Bounds on ground-state correlations in the t–J model on the square lattice with flux π at n = 1/2

Spin-½ electrons move on an infinite two-dimensional lattice with sites A and B in each cell, and the operators c are projected so that no site is doubly occupied. Each cell's bonds, with the far end's cell offset in brackets, are of two types:
  α: A–B, B–A(1,0), with t = 1
  β: A–A(0,1), with t = 1; B–B(0,1), with t = −1
Each site has four bonds.

  H = Σ_bonds [−t T_ij + J(S_i·S_j − (1/4) n_i n_j)],

with T_ij = Σ_σ (c†_iσ c_jσ + h.c.), n_i = n_i↑ + n_i↓ and S_i the spin at i. Here J = 0.4. There are n = 1/2 electrons per site, or 1 per cell, and e is the ground-state energy per site. What can be proved about ⟨S(A00)·S(B00)⟩ and ⟨n(A00) n(B00)⟩ and about other local means, in any ground state averaged over the translations and point symmetries of H? Sites are named by position, so B10 is site B of cell (1,0).

Bounds and proved ranges are rounded outwards (lower ends down, upper ends up), and a tiny safety margin can shift even round values. Percentages and ratios come from the printed numbers.

Averaging also over spin rotations changes none of the means bounded here. The state's expectation values (moments) have the given density, and obey four more kinds of constraint. Minimizing and maximizing a mean over all symmetric moments that do so is a semidefinite program, whose dual certifies the range. Symmetries may change signs of c, so within a type a hopping on a bond of opposite t counts with a minus sign.

Positivity: ⟨O†O⟩ ≥ 0 for every O on one bond, and for all linear combinations of the following. Operators are taken from windows: those of radius 0 to 3, counted in bonds, around the site A00 hold 1, 5, 13 and 25 sites. The largest supplies c_i. That of radius 2 supplies S_i; n_i; c†_i c_j; c_i c_j; ñ_i c_j; S_i c_j; S_i S_j. Here a pair i, j is a bond; ñ_i = n_i − 2/3. Adjoints and all spin components are included. These involve 661 moments and give e ≥ −1.0396.

Energy: a ground state lies below every trial state. Uncorrelated sites, filled at random, have energy −0.05. A Fermi sea with one fixed spin direction on each site (a net spin of 0.25 per site) gives e ≤ −0.9580. Separate strips holding 7/8 of the bonds, in matrix-product states of bond dimension 50, give e ≤ −0.9011. So the moments' energy is held below −0.9580.

Stationarity: ⟨[H, O]⟩ = 0 for every number-conserving O. A search among O of low degree gave three independent equations with no new moments.

Stability: the state is a ground state of H − μN for some chemical potential μ, so ⟨O†[H − μN, O]⟩ ≥ 0. This is imposed for linear combinations of one-site operators from the window of radius 2. Since μ is unknown, they have to conserve N. For Hermitian O it is the sum rule ⟨[O, [H, O]]⟩ ≥ 0:
  O = n(A00) gives 2⟨T(A00,B00)⟩ + 2⟨T(A00,A01)⟩ ≥ 0;
  O = Sᶻ(A00) gives 0.5⟨T(A00,B00)⟩ − (8/15)⟨S(A00)·S(B00)⟩ + 0.5⟨T(A00,A01)⟩ − (8/15)⟨S(A00)·S(A01)⟩ ≥ 0.

The table has the proved ranges as constraints are added, and then as some are weakened again.
constraints | ⟨S(A00)·S(B00)⟩ | ⟨n(A00) n(B00)⟩ | seconds
single bonds and energy | −0.376 to 0.126 | 0.000 to 0.501 | <0.1
positivity and energy | −0.147 to 0.066 | 0.118 to 0.281 | 3
+ stationarity | −0.147 to 0.065 | 0.119 to 0.280 | 3
+ stability | −0.147 to 0.065 | 0.119 to 0.280 | 3
no energy ceiling | −0.239 to 0.115 | 0.000 to 0.501 | 3
no energy ceiling and no stability | −0.239 to 0.126 | 0.000 to 0.501 | 3
For ⟨S(A00)·S(B00)⟩, stationarity narrows the range hardly at all. With no ceiling it is 1.7 times as wide. For ⟨n(A00) n(B00)⟩, stationarity narrows the range by 1.2%. With no ceiling it is 3.1 times as wide.

With all constraints, the proved ranges are these, beside uncertified values.
mean | bonds apart | proved range | best trial state
⟨T(A00,A01)⟩ | 1 | 0.225 to 0.642 | 0.479
⟨T(A00,A02)⟩ | 2 | −0.186 to 0.536 | 0.000
⟨S(A00)·S(B00)⟩ | 1 | −0.147 to 0.065 | 0.048
⟨S(A00)·S(B01)⟩ | 2 | −0.218 to 0.204 | 0.063
⟨S(A00)·S(A02)⟩ | 2 | −0.257 to 0.250 | 0.063
⟨n(A00) n(B00)⟩ | 1 | 0.119 to 0.280 | 0.193
⟨n(A00) n(B01)⟩ | 2 | 0.167 to 0.333 | 0.250
⟨n(A00) n(A10)⟩ | 2 | 0.140 to 0.359 | 0.250

The sign of the spin correlation is left open for ⟨S(A00)·S(B00)⟩, ⟨S(A00)·S(B01)⟩ and ⟨S(A00)·S(A02)⟩. The energy itself is known to 9.0% of the 0.9080 gained over the uncorrelated sites: −1.0396 ≤ e ≤ −0.9580.